Ground state of 31 particles with the Riesz repulsion 1/r² in a 3D harmonic trap

31 identical classical particles move in 3 dimensions, each with the energy U = ρ²/2 at distance ρ from the centre. Each of the 465 pairs adds v = 1/r², with r the straight-line distance. Enclose the lowest energy E₀ over all configurations.

Bounds are rounded outwards (lower ones down, upper ones up). Gaps come from the printed bounds.

The tangent in r² at r = 2.81 gives v ≥ 0.25328 − 0.016039r² (rounded outwards). As Σ_pairs r² ≤ 31 Σρ², each particle is left with U − 0.497209ρ² ≥ 0, and E₀ ≥ 117.7.

The best of 600 numerical descents (point group C2v), with its particles grouped by ρ, and with distances and energies from the unrounded positions:
particles | ρ | nearest r | ΣU | Σv within
4 | 0.921 | 1.5 | 1.70 | 2.65
27 | 2.17 to 2.41 | 1.55 to 1.61 | 72.53 | 50.42
Pairs between rows add 21.15. The total, verified and rounded up, gives E₀ ≤ 148.45.

Let K(x, x′) = Σ_m K_m(ρ, ρ′) P_m(cos γ), with Legendre polynomials of the angle γ at the centre. If each K_m is a positive semidefinite form in a few functions of ρ, then Σ_ij K, with i = j included, is a sum of squares. Subtracting it and sharing the one-body terms among the pairs gives E₀ ≥ 465 min [v − 2K(x, x′) + W(x) + W(x′)] with W = [U − K(x, x)]/30. With functions adapted to the trial configuration above, a semidefinite program picks K at sampled positions, and the minimum is then bounded rigorously on small cells, and far out by the growth of U. Its dual, the relaxed optimum, is a pair distribution that no configuration need have. The table gives its (uncertified) particle count and mean ρ in zones cut midway between the rows above. Gaps are relative to 31a|v′(a)| = 25.5, with a = 1.56 the median nearest distance.
functions for m = 0, 1, … | relaxed optimum | lower bound | gap | seconds
3 1 1 1 | 7.71 at 1.38, 23.29 at 2.05 | 129.8 | 73% | 6.9
4 3 2 2 1 1 | 2.18 at 0.37, 28.82 at 2.2 | 145.17 | 13% | 5.7
5 3 3 2 2 2 1 1 | 5.02 at 1.05, 25.98 at 2.33 | 147.55 | 3.5% | 6.0
6 4 4 3 3 2 2 2 1 1 1 | 5.02 at 1.03, 25.98 at 2.34 | 148.14 | 1.2% | 7.7
7 5 5 4 4 3 3 2 2 2 2 1 1 | 5 at 1.03, 26 at 2.34 | 148.18 | 1.1% | 7.5

A harmonic costs nothing on a thin shell where its own sum vanishes. On the trial's largest row, the unrounded angles give Σ_ij P_m(cos γ) = 0.0002, 0.01, 0.04, 0.02, 0.37, 0.07, 0.79, 5.9, 133.97, 65.87, 3.72, 11.22 for m = 1 to 12. Of the best kernel's gap of 0.27 (with shares from unrounded values), 19% is the trial's Σ_ij K, led by m = 0 (8%) and m = 5 (5%). Passing from sampled positions to whole cells loses 12%, and the rest is pairs above the minimum.

The number n of particles with ρ < 1.5625 is 4 in the trial and 5 in the best kernel's relaxed optimum. Once n is fixed, pairs with two, one or no particles there can have separate minima. For n = 4 a new kernel gives 6 × 0.30607 + 108 × 0.31794 + 351 × 0.31926 ≥ 148.23. One more kernel is made for n = 0 to 3 together and one for n = 5 to 31 together (27 s in all), and each n takes the best bound from any kernel, the earlier ones included:
n | E, at least
0 to 1 | 148.57
2 | 148.48
3 | 148.35
4 | 148.23
5 to 18 | 148.19
19 to 25 | 148.20
26 to 30 | 148.21
31 | 148.22
Bounds above 148.45 rule out all but n = 3 to 31 for a ground state. In all, 148.19 ≤ E₀ ≤ 148.45, a gap of 1.0% against the tangent's 121%.